Sobolev-type inequalities for a linear-plus-quadratic potential in three dimensions

(a) A particle in three dimensions has H = −∇² + V with V = r² + r/4 (ħ²/2m = 1). E₀ is its lowest energy with angular momentum ℓ = 3. Bound E₀ from below by integrals over the classically allowed region.
(b) As in (a), with V = r² + 2r.
(c) As in (a), with V = r² + 4r.

Bounds are rounded outwards (lower ones down, upper ones up), and integrals are rounded up. Gaps and percentages come from the rounded numbers as printed.

(a) Writing ψ = r³Yf(r), with Y a spherical harmonic, makes f a radial function in 9 dimensions, with ∇²f = f″ + 8f′/r and weight r⁸.

On the line, a well −v binds with energy at most κ², where κ^(2p − 1) = Cₚ∫vᵖ, C₁ = 1/2, C₂ = 3/16 and C₃ = 5/36 (Keller's sharp form of Sobolev's inequality). In the variable ln r, H ≥ μ says that the well r²(μ − V) binds with κ ≤ 7/2. V increases, so for μ = V(R) it is enough that Cₚ∫r^(2p − 1)(μ − V)ᵖ dr over (0, R) is at most (7/2)^(2p − 1).

With r = Rs, μ − V = a(1 − s²) + b(1 − s), where a = R² and b = R/4. Let Iₚ = ∫r^(2p − 1)(μ − V)ᵖ over (0, R).

I₁ = R²(a/4 + b/6) = R⁴/4 + R³/24. At R = 2.2, with each term rounded up, that is at most 5.857 + 0.444 = 6.301, within the allowed 7, so E₀ ≥ 2.2² + (1/4)·2.2 = 539/100 = 5.39.

I₂ = R⁴(a²/24 + 11ab/210 + b²/60) = R⁸/24 + 11R⁷/840 + R⁶/960. At R = 2.89, with each term rounded up, that is at most 202.8 + 22.1 + 0.7 = 225.6, within the allowed 686/3, so E₀ ≥ 2.89² + (1/4)·2.89 = 45373/5000 = 9.0746.

I₃ = R⁶(a³/120 + 71a²b/4620 + ab²/105 + b³/504) = R¹²/120 + 71R¹¹/18480 + R¹⁰/1680 + R⁹/32256. At R = 2.92, with each term rounded up, that is at most 3202 + 506 + 27 + 1 = 3736, within the allowed 151263/40, so E₀ ≥ 2.92² + (1/4)·2.92 = 23141/2500 = 9.2564.

Upper bound. The mean energy of any trial state is at least E₀. The state f = e^(−a²r²/2) has ⟨rⁿ⁺²⟩/⟨rⁿ⟩ = (n + 9)/(2a²) and ⟨r⟩ = 128/(35√π·a), and kinetic energy 9a²/2. So ⟨H⟩ = 9a²/2 + 9/(2a²) + 32/(35√π·a), which has a minimum near a = 1.01, and a = 41/40 gives E₀ ≤ 15129/3200 + 7200/1681 + 256/(287√π) < 9.5143.

So 9.2564 ≤ E₀ ≤ 9.5143, a gap of 2.7% of the height above the bottom of the well. Numerically (uncertified) E₀ ≈ 9.51214. On the same scale the lower bounds 5.3900, 9.0746 and 9.2564 miss it by 43%, 4.6% and 2.7%, and the upper by 0.023%.

(b) With r = Rs, μ − V = a(1 − s²) + b(1 − s), where a = R² and b = 2R.

I₁ = R²(a/4 + b/6) = R⁴/4 + R³/3. At R = 2, with each term rounded up, that is at most 4 + 2.667 = 6.667, within the allowed 7, so E₀ ≥ 2² + 2·2 = 8.

I₂ = R⁴(a²/24 + 11ab/210 + b²/60) = R⁸/24 + 11R⁷/105 + R⁶/15. At R = 2.65, with each term rounded up, that is at most 101.4 + 96.2 + 23.1 = 220.7, within the allowed 686/3, so E₀ ≥ 2.65² + 2·2.65 = 4929/400 = 12.3225.

I₃ = R⁶(a³/120 + 71a²b/4620 + ab²/105 + b³/504) = R¹²/120 + 71R¹¹/2310 + 4R¹⁰/105 + R⁹/63. At R = 2.69, with each term rounded up, that is at most 1197 + 1641 + 756 + 118 = 3712, within the allowed 151263/40, so E₀ ≥ 2.69² + 2·2.69 = 12.6161.

Upper bound. The state f = e^(−a²r²/2) has ⟨rⁿ⁺²⟩/⟨rⁿ⟩ = (n + 9)/(2a²) and ⟨r⟩ = 128/(35√π·a), and kinetic energy 9a²/2. So ⟨H⟩ = 9a²/2 + 9/(2a²) + 256/(35√π·a), which has a minimum near a = 1.11, and a = 11/10 gives E₀ ≤ 1089/200 + 450/121 + 512/(77√π) < 12.9156.

So 12.6161 ≤ E₀ ≤ 12.9156, a gap of 2.3% of the height above the bottom of the well. Numerically (uncertified) E₀ ≈ 12.91237. On the same scale the lower bounds 8.0000, 12.3225 and 12.6161 miss it by 38%, 4.6% and 2.3%, and the upper by 0.025%.

(c) With r = Rs, μ − V = a(1 − s²) + b(1 − s), where a = R² and b = 4R.

I₁ = R²(a/4 + b/6) = R⁴/4 + 2R³/3. At R = 1.8, with each term rounded up, that is at most 2.625 + 3.888 = 6.513, within the allowed 7, so E₀ ≥ 1.8² + 4·1.8 = 261/25 = 10.44.

I₂ = R⁴(a²/24 + 11ab/210 + b²/60) = R⁸/24 + 22R⁷/105 + 4R⁶/15. At R = 2.45, with each term rounded up, that is at most 54.1 + 111.1 + 57.7 = 222.9, within the allowed 686/3, so E₀ ≥ 2.45² + 4·2.45 = 6321/400 > 15.802.

I₃ = R⁶(a³/120 + 71a²b/4620 + ab²/105 + b³/504) = R¹²/120 + 71R¹¹/1155 + 16R¹⁰/105 + 8R⁹/63. At R = 2.49, with each term rounded up, that is at most 474 + 1403 + 1397 + 468 = 3742, within the allowed 151263/40, so E₀ ≥ 2.49² + 4·2.49 > 16.160.

Upper bound. The state f = e^(−a²r²/2) has ⟨rⁿ⁺²⟩/⟨rⁿ⟩ = (n + 9)/(2a²) and ⟨r⟩ = 128/(35√π·a), and kinetic energy 9a²/2. So ⟨H⟩ = 9a²/2 + 9/(2a²) + 512/(35√π·a), which has a minimum near a = 1.20, and a = 6/5 gives E₀ ≤ 162/25 + 25/8 + 256/(21√π) < 16.483.

So 16.160 ≤ E₀ ≤ 16.483, a gap of 2.0% of the height above the bottom of the well. Numerically (uncertified) E₀ ≈ 16.4765. On the same scale the lower bounds 10.440, 15.802 and 16.160 miss it by 37%, 4.1% and 1.9%, and the upper by 0.039%.